Weighted clusters for the spin-1/2 Heisenberg model on the frustrated bilayer kagome lattice, J = (0.8, 0.5, 1)

Spins 1/2 sit on the infinite frustrated bilayer kagome lattice. Its 2D cell has six sites (A1 to A6), and A3(−1,1) is A3 shifted by (−1,1) cells. Each cell's 27 bonds form three symmetry classes:
class 1, J₁ = 0.8: A1–A3, A1–A3(−1,1), A1–A5, A1–A5(0,1), A2–A4, A2–A4(1,−1), A2–A6, A2–A6(1,0), A3–A5, A3–A5(1,0), A4–A6, A4–A6(0,1) (in a layer, making separate nets)
class 2, J₂ = 0.5: A1–A4, A2–A3, A5–A6 (rungs, making dimers)
class 3, J₃ = 1: A1–A2, A1–A2(−1,1), A1–A6, A1–A6(0,1), A2–A5, A2–A5(1,0), A3–A4, A3–A4(1,−1), A3–A6, A3–A6(1,0), A4–A5, A4–A5(0,1) (diagonals between the layers, making a connected net)
H = Σ J Sᵢ·Sⱼ counts each bond once, with ħ = 1. Bound the ground-state energy per site, e.

Bounds are rounded outwards (lower ones down, upper ones up), and a tiny safety margin can shift even round values. Unless stated otherwise, gaps and percentages come from the printed numbers.

Let c₁, c₂, c₃ be the means of ⟨S·S⟩ over each class. Then e = 1.6 c₁ + 0.25 c₂ + 2c₃. Adding angular momenta shows 3c₁ ≥ −3/4 on a triangle (A1, A3, A5), c₁ + 2c₃ ≥ −3/4 on a triangle (A1, A2, A6) and 4c₁ + 2c₂ + 4c₃ ≥ −3/2 on a 5-site simplex (A1, A2, A4, A5, A6). Multiplying by 7/60, 0.75 and 0.125 and summing gives e ≥ −0.8375.

Any state bounds e from above. These repeat a unit along the given cell vectors, perhaps with commuting or disjoint gates on top, so that interval arithmetic can evaluate them on the infinite lattice.
optimized unit | repeated by | e ≤
six unentangled spins | (1,0) (0,1) | −0.3875 + 10⁻⁶
six spins with 27 commuting gates exp(−iθSᶻSᶻ), one a bond, in local axes | (1,0) (0,1) | −0.5060
one 16-site and one 8-site cluster | (2,−2) (1,1) | −0.4829
one 16-site and one 8-site cluster joined by five 4-site gates | (2,−2) (1,1) | −0.5217

For Anderson's cluster bound, spread one cell's total couplings, 9.6 for c₁, 1.5 for c₂ and 12 for c₃, over the matching terms in a cluster, to make an operator W. Averaged over its symmetry copies, ⟨W⟩ = 6e in the ground state, so e ≥ λ/6 for its lowest eigenvalue λ. The weights can be tuned, and other terms added with weights that cancel over equivalent places, since neither changes that average. These are six of 50 clusters tried with tuned weights, each the best trade-off of bound and simplicity in its size range, except V, picked as a weaker contrast:
I, a 5-site simplex: A1, A2, A4, A5, A6
II, a 6-site simplex with two of its twelve neighbours: A1, A2, A3, A4, A5, A6, A5(1,0), A1(1,−1)
III, a class-2 bond with its eight neighbours: A1, A4, A2, A3, A5, A6, A5(0,1), A6(0,1), A2(−1,1), A3(−1,1)
IV, a triangle with ten of its eleven neighbours: A1, A2, A4, A6, A3, A5, A6(0,1), A2(−1,1), A5(0,1), A3(−1,1), A6(1,0), A4(1,−1), A1(1,−1)
V, A1 with eight of its nine neighbours and four further sites: A1, A3, A5, A5(0,1), A3(−1,1), A2, A6, A6(0,1), A2(−1,1), A3(−1,0), A3(0,1), A5(1,0), A5(−1,1)
VI, a tetrahedron with its ten neighbours: A1, A2, A3, A4, A5, A6, A5(1,0), A5(0,1), A6(1,0), A6(0,1), A1(1,−1), A2(−1,1), A3(−1,1), A4(1,−1)

The table has certified lower bounds on e, with the number of free weights in brackets. The gap is from a row's best bound to the best trial state's energy, relative to that energy's magnitude, 0.5217.
cluster | sites | bonds by class | equal weights | tuned weights | added pair terms | added four-site terms | gap | seconds
I | 5 | 4+2+4 | −0.8553 | −0.8376 (3) | none free | −0.8376 (4) | 61% | <0.1
II | 8 | 9+3+8 | −0.7653 | −0.7151 (9) | none free | −0.6825 (42) | 31% | 0.3
III | 10 | 12+5+12 | −0.6922 | −0.6576 (3) | none free | −0.6277 (12) | 20% | 1
IV | 13 | 16+6+16 | −0.7140 | −0.6488 (35) | −0.6441 (65) | not run | 23% | 27
V | 13 | 12+4+12 | −1.0162 | −0.6581 (5) | −0.6574 (11) | not run | 26% | 3
VI | 14 | 18+7+18 | −0.6843 | −0.6394 (11) | −0.6383 (15) | not run | 22% | 3
On III, tuned weights close 20% of the gap from −0.6922, added pair terms none and added four-site terms 18%. The 10 sites of III beat the 13 of V by 0.0297.

Number the sites of VI from 1 to 14. Each row's terms share its weight evenly.
for | terms | equal weight | mean in a ground state of that W | tuned weight
c₁ | 1–3, 2–4 | 16/15 | −0.042 | 2.191
c₁ | 1–5, 2–6, 3–5, 4–6 | 32/15 | −0.214 | 3.51
c₁ | 1–8, 2–9, 3–7, 4–10 | 32/15 | −0.209 | 2.027
c₁ | 1–13, 2–14, 3–11, 4–12 | 32/15 | −0.209 | 2.028
c₁ | 7–11, 8–13, 9–14, 10–12 | 32/15 | −0.250 | −0.156
c₂ | 1–4, 2–3 | 3/7 | 0.248 | 2.189
c₂ | 5–6 | 3/14 | 0.247 | 0.493
c₂ | 7–9, 8–10 | 3/7 | 0.250 | −0.595
c₂ | 11–14, 12–13 | 3/7 | 0.250 | −0.587
c₃ | 1–2, 3–4 | 4/3 | −0.051 | 2.214
c₃ | 1–6, 2–5, 3–6, 4–5 | 8/3 | −0.246 | 3.543
c₃ | 1–10, 2–7, 3–9, 4–8 | 8/3 | −0.218 | 2.073
c₃ | 1–12, 2–11, 3–14, 4–13 | 8/3 | −0.218 | 2.073
c₃ | 7–14, 8–12, 9–11, 10–13 | 8/3 | −0.250 | 2.097
Equal weights let c₃ be −0.250 on 7–14 but −0.051 on the equivalent 1–2. Tuning gives these two terms the weights 0.52 and 1.1, and both means become −0.196 in a mixture of the tuned W's lowest states. For total Sᶻ = 0, 1, 2, 3, 4, W's lowest levels are −3.8364, −3.8361, −3.8356, −3.7558, −3.1882, and no other sector goes below the least of them. With these rounded weights, interval Cholesky factorization proves W ≥ −3.8365, so e ≥ −0.6395. The table's −0.6394 comes from a separate certificate, with the weights tuned to seven decimals.

That optimum still tells apart operators that the lattice makes equivalent. Added terms equalize the sets (a) and (b) in turn, each the best of up to four tried, using two of the four further free weights.
set | added terms | mean just before its turn | weight
(a) | S·S on 1–11, 2–12, 3–13, 4–14 | 0.077 | 0.242
(a) | S·S on 5–7, 5–8, 6–9, 6–10 | 0.062 | −0.242
(b) | S·S on 1–7, 2–10, 3–8, 4–9 | 0.065 | 0.243
(b) | S·S on 5–11, 5–13, 6–12, 6–14 | 0.038 | −0.243
The 14 earlier weights are now 2.289, 3.47, 2, 2, −0.159, 2.283, 0.539, −0.658, −0.664, 2.306, 3.513, 2.057, 2.058, 2.066. With this rounding, W ≥ −3.8315, so e ≥ −0.6386, a gain of 0.0009. With unrounded weights, the two steps bring 26% and 74% of the gain. The table's −0.6383 comes from a separate certificate, with all 15 free weights tuned to seven decimals.

The best lower bound is the table's entry for III with added four-site terms, whose certificate isn't printed. So −0.6277 ≤ e ≤ −0.5217, which is 0.1342 to 0.2402 below the unentangled state's −0.3875. Diagonalizing 18 sites with periods (1,1) (1,−2) gives an uncertified −0.5979.
uncertified mean | optimum of cluster III | best trial state | difference × coefficient in e
c₁ | −0.1814 | −0.1445 | 0.0590
c₂ | 0.2474 | 0.2255 | −0.0055
c₃ | −0.1997 | −0.1734 | 0.0526
The last column adds up to 0.1061, which differs from cluster III's gap of 0.1060 owing to rounding.

Retuning cluster IV, without added terms, at other values of J₂ gives these bounds, beside its uncertified means:
J₂ | e ≥ | c₁ | c₂ | c₃
−0.1 | −0.7238 | −0.20 | 0.25 | −0.20
0.1 | −0.6988 | −0.20 | 0.25 | −0.20
0.3 | −0.6738 | −0.20 | 0.25 | −0.20
0.7 | −0.6239 | −0.19 | 0.25 | −0.20
0.9 | −0.5991 | −0.19 | 0.24 | −0.20
1.3 | −0.5706 | 0.06 | −0.13 | −0.29
Used as a trial state at another J₂, the original ground state has energy e + (0.5 c₂)(J₂ − 0.5), which can't be below that row's bound. Since e ≤ −0.5217, J₂ = 1.3 gives c₂ ≥ (−0.5706 + 0.5217)/0.4 ≥ −0.123.